Ground-state bootstrap of two coupled Kerr oscillators and one linear mode

Bosonic modes a, b and c have, with no cut-off on the number of quanta,
  H = a†²a² − a†a + b†²b² − b†b + c†c + (a†b + b†a) + (a†c + c†a).
Bound its lowest eigenvalue E₀ on both sides.

Bounds, including derived ones, are rounded outwards (lower ones down, upper ones up). Widths, growth factors and percentages come from the printed numbers.

H conserves a†a + b†b + c†c. Means are taken in a ground state, averaged over all phase rotations that fix H and complex conjugation, so they are real. The equations of motion are
  [a, H] = 2a†a² − a + b + c
  [b, H] = 2b†b² + a − b
  [c, H] = a + c
Stationarity, ⟨[O, H]⟩ = 0, gives
  O = a†b: −2⟨a†b†a²⟩ + 2⟨b†²ab⟩ + ⟨a†a⟩ − ⟨b†b⟩ − ⟨c†b⟩ = 0
  O = c†a: 2⟨a†c†a²⟩ − ⟨a†a⟩ − 2⟨c†a⟩ + ⟨c†b⟩ + ⟨c†c⟩ = 0
No operator lowers the ground energy, so ⟨O†[H, O]⟩ ≥ 0:
  O = a: −2⟨a†²a²⟩ + ⟨a†a⟩ − ⟨b†a⟩ − ⟨c†a⟩ ≥ 0
  O = a†: 2⟨a†²a²⟩ + 3⟨a†a⟩ + ⟨b†a⟩ + ⟨c†a⟩ − 1 ≥ 0
  O = b: −2⟨b†²b²⟩ − ⟨b†a⟩ + ⟨b†b⟩ ≥ 0
  O = b†: 2⟨b†²b²⟩ + ⟨b†a⟩ + 3⟨b†b⟩ − 1 ≥ 0
  O = a†a: −⟨b†a⟩ − ⟨c†a⟩ ≥ 0
  O = a†b: 2⟨a†²b†a²b⟩ − 2⟨a†b†²ab²⟩ − ⟨a†b†a²⟩ + 4⟨a†b†ab⟩ + ⟨b†²ab⟩ + ⟨b†c†ab⟩ − 2⟨b†²b²⟩ − ⟨b†a⟩ ≥ 0

For a short certificate, H equals −5.2 + Σ v†Gv, where the positive pivots of G's Gaussian elimination show that it is a sum of squares:
  v = (b†b, b†a, a†b, a†a, 1), G = [0.8419, 0.1746, −0.3539, −0.25315, −1.0033; 0.1746, 0.1335, −0.1063, −0.3358, 0.4109; −0.3539, −0.1063, 0.1647, 0.2106, 0.2039; −0.25315, −0.3358, 0.2106, 0.9227, −1.5286; −1.0033, 0.4109, 0.2039, −1.5286, 5.2], pivots ≈ 0.84, 0.097, 0.0048, 0.0071, 0.027
    v†Gv = 0.9227a†²a² − 0.1252(a†²ab + a†b†a²) − 0.1063(a†²b² + b†²a²) − 0.2081a†b†ab − 0.1793(a†b†b² + b†²ab) + 0.8419b†²b² − 2.001a†a + (a†b + b†a) − b†b + 5.2
  v = (c, a), G = [1, 1; 1, 1.001], pivots ≈ 1.0, 0.0010
    v†Gv = 1.001a†a + (a†c + c†a) + c†c
  v = (b², ab, a²), G = [0.1581, 0.1793, 0.1063; 0.1793, 0.2081, 0.1252; 0.1063, 0.1252, 0.0773], pivots ≈ 0.16, 0.0048, 0.0013
    v†Gv = 0.0773a†²a² + 0.1252(a†²ab + a†b†a²) + 0.1063(a†²b² + b†²a²) + 0.2081a†b†ab + 0.1793(a†b†b² + b†²ab) + 0.1581b†²b²
So E₀ ≥ −5.2. With squares only, the optimum has ⟨(a†a + b†b − 3)(a†a + b†b − 4)⟩ = −0.15, which no whole number of quanta allows. Imposing the sign of such products, near the mean numbers that diagonalization gives for the Kerr modes and their total, closes 2.8% of its distance from the best upper bound found below.

By themselves, squares O†O with O above weight 2 add nothing, since their leading terms can't cancel. They count in the rows that impose both ⟨O†O⟩ ≥ 0 and ⟨O†[H, O]⟩ ≥ 0, which do not use the products. The weights are 1 for a and b and 2 for c. The table has the least and greatest ⟨H⟩ that the constraints allow, for all O up to a weight, from exactly checked semidefinite duals. The width between them is relative to 1.42, the best upper bound's gain over the best coherent state, whose energy is about −3.214.

constraints | free moments | lower | upper | width | seconds
squares only | 12 | −5.162 | none | — | 0.05
squares and such products | 12 | −5.147 | none | — | 0.1
both, weight 2 | 18 | −5.16 | −1.22 | 2.8 | 0.1
both, weight 3 | 45 | −5.01 | −3.55 | 1.0 | 1
both, weight 4 | 88 | −4.652 | −4.52 | 0.093 | 2
both, weight 5 | 153 | −4.63282433 | −4.610 | 0.016 | 35

A trial state with 18 oscillator states a mode gives E₀ ≤ −4.63282432. With constraints left out at weight 4, each bound's distance from the opposite end of the best interval, [−4.63282433, −4.63282432], grows by the factor in brackets:

restriction | lower | upper
O above weight 2 only annihilates | −5.16 (×27) | −1.22 (×30)
O above weight 2 has at most one creation operator | −4.653 (×1.1) | −2.03 (×23)
no O above weight 2 mixes modes | −5.00 (×19) | −2.54 (×19)
⟨O†O⟩ only to weight 3 | −4.669 (×1.9) | −4.39 (×2.2)

With ⟨H⟩ at most the trial state's energy, the constraints bound other means, beside uncertified values.

mean of | certified at weight 4 | an optimum with squares only
a†a | [1.65, 1.82] | 1.85
b†b | [1.365, 1.461] | 1.43
c†c | [0.97, 1.60] | 1.85
a†²a² | [1.69, 2.17] | 1.93
a†b + b†a | [−2.99, −2.75] | −2.95
a†b†ab | [2.00, 2.40] | 2.31

The best coherent state, rounded to a = −1.2, b = 1 and c = 1.2, gives E₀ ≤ −3.206. On the Fock states |1, 1, 2⟩, |1, 2, 1⟩, |2, 1, 1⟩, |2, 2, 0⟩, |3, 1, 0⟩,
  H = [0, 0, 2, 0, 0; 0, 0, 2, √2, 0; 2, 2, 0, 0, √3; 0, √2, 0, 0, √6; 0, 0, √3, √6, 2],
and the vector (−0.54, −0.8, 1, 0.7, −0.6) gives E₀ ≤ −3.72. The ratio ⟨a†²a²⟩/⟨a†a⟩² is in [0.51, 0.80], so the number distribution is narrower than Poisson's.